A two-dimensional donor in a quarter disc: hypervirial bounds

In effective atomic units, H = −½∇² − 1/r acts in the 2D continuum region r < 6, 0 < φ < π/2, with ψ = 0 at r = 6 and ψ = 0 on the flat part of the boundary. Use moments of the density to locate E, the second level with the angular factor sin 2φ, and its force on the wall at r = R = 6, meaning −∂E/∂R at fixed potential. Levels are counted within that sector.

Bounds, including intermediate ones, are rounded outwards (lower ones down, upper ones up). Gaps come from the printed numbers.

With r = 6x and e = 72E, u = √r × (radial function) obeys −u″ + Qu = eu, where Q = (15/4)/x² − 12/x. Let ∫u² dx = 1 and w = u′(1)². For g(0) = 0, the commutator with g∂ + ∂g gives ⟨Dg⟩ = g(1)w, where Dg = ½g‴ + 2(e − Q)g′ − Q′g. So
  g = x: w = 2e + 12⟨1/x⟩
  g = x²: w = 4e⟨x⟩ − (15/2)⟨1/x⟩ + 36
  g = x³: w = 6e⟨x²⟩ − 12 + 60⟨x⟩
  g = x⁴: w = 8e⟨x³⟩ − (21/2)⟨x⟩ + 84⟨x²⟩
  g = x⁵: w = 10e⟨x⁴⟩ + 108⟨x³⟩
  g = x⁶: w = 12e⟨x⁵⟩ + (45/2)⟨x³⟩ + 132⟨x⁴⟩
  g = x⁷: w = 14e⟨x⁶⟩ + 60⟨x⁴⟩ + 156⟨x⁵⟩
  g = x⁸: w = 16e⟨x⁷⟩ + (231/2)⟨x⁵⟩ + 180⟨x⁶⟩
If Dg > 0 inside and g(1) ≤ 0, the two sides have opposite signs, so no level has that e. Dg is linear in e, so checking two energies excludes all between. The windows below are placed knowing the levels, from local-energy bounds.

g = x + x² − 41x³ + 456x⁵ − 977x⁶ + 778x⁷ − 218x⁸ has g(1) = 0 and
  x·Dg = e(2x + 4x² − 246x³ + 4560x⁵ − 11724x⁶ + 10892x⁷ − 3488x⁸) + 9/2 + 528x − 2460x² + (54531/2)x⁴ − 82284x⁵ + 96189x⁶ − 39240x⁷.
At e = 16 that is 9/2 + 560x − 2396x² − 3936x³ + (54531/2)x⁴ − 9324x⁵ − 91395x⁶ + 135032x⁷ − 55808x⁸, which stays above 0.92 on 0 < x < 1, coming closest near x = 0.73.
At e = 20 that is 9/2 + 568x − 2380x² − 4920x³ + (54531/2)x⁴ + 8916x⁵ − 138291x⁶ + 178600x⁷ − 69760x⁸, which stays above 1.6 on 0 < x < 1, coming closest near x = 0.34.
This excludes 16 ≤ e ≤ 20.

g = x − 18x² + 178x³ − 971x⁴ + 2869x⁵ − 4745x⁶ + 4409x⁷ − 2155x⁸ + 432x⁹ has g(1) = 0 and
  x·Dg = e(2x − 72x² + 1068x³ − 7768x⁴ + 28690x⁵ − 56940x⁶ + 61726x⁷ − 34480x⁸ + 7776x⁹) + 147 − 2784x + (41751/2)x² − 81564x³ + (406179/2)x⁴ − 361800x⁵ + (877803/2)x⁶ − 304956x⁷ + 88128x⁸.
At e = 26 that is 147 − 2732x + (38007/2)x² − 53796x³ + (2243/2)x⁴ + 384140x⁵ − (2083077/2)x⁶ + 1299920x⁷ − 808352x⁸ + 202176x⁹, which stays above 0.53 on 0 < x < 1, coming closest near x = 0.46.
At e = 32 that is 147 − 2720x + (37143/2)x² − 47388x³ − (90973/2)x⁴ + 556280x⁵ − (2766357/2)x⁶ + 1670276x⁷ − 1015232x⁸ + 248832x⁹, which stays above 0.17 on 0 < x < 1, coming closest near x = 0.37.
This excludes 26 ≤ e ≤ 32.

Local-energy bounds show that the second level is the only one between e = 32 and 74, with the next Δ ≈ 60.7 higher. For each degree of g, linear programs extend chains of excluded windows inwards from those two values until the steps become small, each aimed part of the way to the known level and checked exactly. On what is left, any g with g(1) = 1 puts w between the extremes of Dg.
degree | new windows | e ≥ | e ≤ | gap/Δ | w ≥ | w ≤ | seconds
4 | 0 | 32 | 74 | 0.69 | – | – | 0.05
6 | 0 | 32 | 74 | 0.69 | – | – | 0.07
8 | 0 | 32 | 74 | 0.69 | – | – | 0.1
10 | 5 | 39 | 74 | 0.58 | – | – | 0.2
12 | 16 | 42.9 | 45.5 | 0.043 | 113.3 | 118.6 | 0.7
14 | 15 | 43.96 | 44.27 | 0.0051 | 115.47 | 116.09 | 0.8
16 | 14 | 44.059 | 44.087 | 4.6e-4 | 115.656 | 115.711 | 1
The best of these give 0.61193 ≤ E ≤ 0.61232, and the force w/(2R³) = w/432 lies between 0.26772 and 0.26785.

The eigenfunction has e ≈ 44.1, ⟨1/x⟩ ≈ 2.295, ⟨x⟩ ≈ 0.5496 and ⟨x²⟩ ≈ 0.3581 (uncertified), so the first relation reads w ≈ 88.2 + 27.5 ≈ 116.